Building the Kantorovich potential of five electrons on 10 sites of a triangular lattice

A finite lattice model has five electrons, at most two per site. Along two unit vectors at 60°, the sites are A (4,0), B (5,0), C (3,1), D (4,1), E (1,2), F (2,2), G (3,2), H (0,3), J (1,3), K (2,3):

       A B
      C D
   E F G
  H J K

The screened pair energy 120 exp(−r/2)/r is rounded to w = 73, 29, 22, 12, 9, 6, 5, 3 at squared distances r² = 1, 3, 4, 7, 9, 12, 13, 19. A pair on one site has w = 110. The mean occupations are ρ = A 0.5, B 1.45, C 1.4, D 0.5, E 0.15, F 0.3, G 0.35, H 0.1, J 0.1, K 0.15. A plan is a mixture of configurations (lists of occupied sites) with these means, and V is the least mean repulsion of any plan. No quantum state with these occupations has less.

The pair energies are
    A   B   C   D   E   F   G   H   J   K
A 110  73  73  73  12  22  29   5   9  12
B     110  29  73   6  12  22   3   5   9
C         110  73  29  73  73  12  22  29
D             110  12  29  73   6  12  22
E                 110  73  22  73  73  29
F                     110  73  29  73  73
G                         110  12  29  73
H                             110  73  22
J                                 110  73
K                                     110

Given any potential u on the sites, call a configuration's repulsion minus its sum of u its net energy. If c is the lowest of the 1452 net energies, averaging gives V ≥ c + Σ u_i ρ_i. Start from u = 0. The lowest configuration is BCEHK, so V ≥ c = 29 + 6 + 3 + 9 + 29 + 12 + 29 + 73 + 29 + 22 = 241.

If every lowest configuration has at most k electrons in a set S, but ρ(S) > k, raising u on S by δ gains δ(ρ(S) − k), until a fuller configuration ties. Each step scans many sets for an S with a large gain. It lists the configurations that are lowest, then one that ties with them soonest and its present net energy. A site written twice counts double, and is raised by 2δ.
1. S = CDFG has ρ = 2.55 but gets 1 from BCEHK. BCDHK has 2 there, at 278, so δ = 37. Now u = (0, 0, 37, 37, 0, 37, 37, 0, 0, 0), c = 204, V ≥ 298.35.
2. S = ABCD has ρ = 3.85 but gets at most 3 from BCDHK, BCEHK, BDFHK. BBCCH has 4 there, at 366 − 37 − 37 = 292, so δ = 88. Now u = (88, 88, 125, 125, 0, 37, 37, 0, 0, 0), c = −60, V ≥ 373.15.
3. S = ABCDFG has ρ = 4.5 but gets at most 4 from BBCCH, BCDHK. BBCCF has 5 there, at 506 − 88 − 88 − 125 − 125 − 37 = 43, so δ = 103. Now u = (191, 191, 228, 228, 0, 140, 140, 0, 0, 0), c = −472, V ≥ 424.65.
4. S = AEGJK has ρ = 1.25 but gets none from BBCCF, BBCCH. BBCCG has 1 there, at 526 − 191 − 191 − 228 − 228 − 140 = −452, so δ = 20. Now u = (211, 191, 228, 228, 20, 140, 160, 0, 20, 20), c = −472, V ≥ 449.65.
5. S = EK has ρ = 0.3 but gets none from BBCCF, BBCCG, BBCCH. BBCCE has 1 there, at 406 − 191 − 191 − 228 − 228 − 20 = −452, so δ = 20. Now u = (211, 191, 228, 228, 40, 140, 160, 0, 20, 40), c = −472, V ≥ 455.65.
6. S = DEGHJK has ρ = 1.35 but gets at most 1 from BBCCE, BBCCF, BBCCG, BBCCH. ABCEG has 2 there, at 368 − 211 − 191 − 228 − 40 − 160 = −462, so δ = 10. Now u = (211, 191, 228, 238, 50, 140, 170, 10, 30, 50), c = −482, V ≥ 459.15.
7. S = DJK has ρ = 0.75 but gets none from ABCEG, BBCCE, BBCCG, BBCCH, BBCEG. ABCDF has 1 there, at 530 − 211 − 191 − 228 − 238 − 140 = −478, so δ = 4. Now u = (211, 191, 228, 242, 50, 140, 170, 10, 34, 54), c = −482, V ≥ 462.15.
8. S = DGJK has ρ = 1.1 but gets at most 1 from ABCDF, ABCEG, BBCCE, BBCCG, BBCCH, BBCCJ, BBCEG. ABDFG has 2 there, at 479 − 211 − 191 − 242 − 140 − 170 = −475, so δ = 7. Now u = (211, 191, 228, 249, 50, 140, 177, 10, 41, 61), c = −489, V ≥ 462.85.
9. S = HK has ρ = 0.25 but gets none from ABCDF, ABCEG, ABDFG, BBCCG, BBCCJ, BBCEG, BCCDJ. BBCCK has 1 there, at 412 − 191 − 191 − 228 − 228 − 61 = −487, so δ = 2. Now u = (211, 191, 228, 249, 50, 140, 177, 12, 41, 63), c = −489, V ≥ 463.35.
10. S = H has ρ = 0.1 but gets none from ABCDF, ABCEG, ABDFG, BBCCG, BBCCJ, BBCCK, BBCEG, BCCDJ. ABCGH has 1 there, at 331 − 211 − 191 − 228 − 177 − 12 = −488, so δ = 1. Now u = (211, 191, 228, 249, 50, 140, 177, 13, 41, 63), c = −489, V ≥ 463.45.
11. S = AABBCDDEGHJK has ρ = 7.15 but gets 7 from ABCDF, ABCEG, ABCGH, ABDFG, BBCCG, BBCCJ, BBCCK, BBCEG, BCCDH, BCCDJ. ABDEG has 8 there, at 395 − 211 − 191 − 249 − 50 − 177 = −483, so δ = 6. Now u = (223, 203, 234, 261, 56, 140, 183, 19, 47, 69), c = −531, V ≥ 464.35.
12. S = AABBCDEH has ρ = 6.05 but gets at most 6 from ABCDF, ABCEG, ABCGH, ABDEG, ABDFG, BBCCG, BBCCJ, BBCCK, BBCEG, BCCDH, BCCDJ. BBCCH has 7 there, at 366 − 203 − 203 − 234 − 234 − 19 = −527, so δ = 4. Now u = (231, 211, 238, 265, 60, 140, 183, 23, 47, 69), c = −555, V ≥ 464.55.

No set is short now, yet the lowest configurations still can't be mixed into ρ. Maximizing over all potentials at once, a linear program, gives u = (237, 214, 241, 268, 60, 137, 183, 23, 47, 69), c = −567 and V ≥ 464.7. Its lowest configurations do yield a plan, which attains that bound:
probability | configuration | repulsion | sum of u
0.3 | ABCDF | 73 + 73 + 73 + 22 + 29 + 73 + 12 + 73 + 73 + 29 = 530 | 1097
0.2 | BBCCG | 110 + 29 + 29 + 22 + 29 + 29 + 22 + 110 + 73 + 73 = 526 | 1093
0.15 | BBCCK | 110 + 29 + 29 + 9 + 29 + 29 + 9 + 110 + 29 + 29 = 412 | 979
0.1 | ABDEG | 73 + 73 + 12 + 29 + 73 + 6 + 22 + 12 + 73 + 22 = 395 | 962
0.1 | BBCCJ | 110 + 29 + 29 + 5 + 29 + 29 + 5 + 110 + 22 + 22 = 390 | 957
0.05 | ABCDE | 73 + 73 + 73 + 12 + 29 + 73 + 6 + 73 + 29 + 12 = 453 | 1020
0.05 | ABCGH | 73 + 73 + 29 + 5 + 29 + 22 + 3 + 73 + 12 + 12 = 331 | 898
0.05 | BCCDH | 29 + 29 + 73 + 3 + 110 + 73 + 12 + 73 + 12 + 6 = 420 | 987
Hence V = 0.3·530 + 0.2·526 + 0.15·412 + 0.1·395 + 0.1·390 + 0.05·453 + 0.05·331 + 0.05·420 = 464.7, which is 251.01 below the mean field, ½Σ_ij w_ij ρ_i ρ_j ≈ 715.71. Relative to that 251.01, the gap was 89% initially, 16% after step 3, 2.2% after step 6, 0.54% after step 9 and 0.060% after step 12.

A state with this density exceeds V by its mean net energy above c. The next configurations are ABCDJ (2 above), BBCCE (3 above), BBCEG (3 above), ABCDH (4 above), ABCDK (4 above) and BCCDJ (4 above). So any state with this density, quantum or classical, whose repulsion is at most 464.9 has at least 90% of its probability on the ten lowest ones.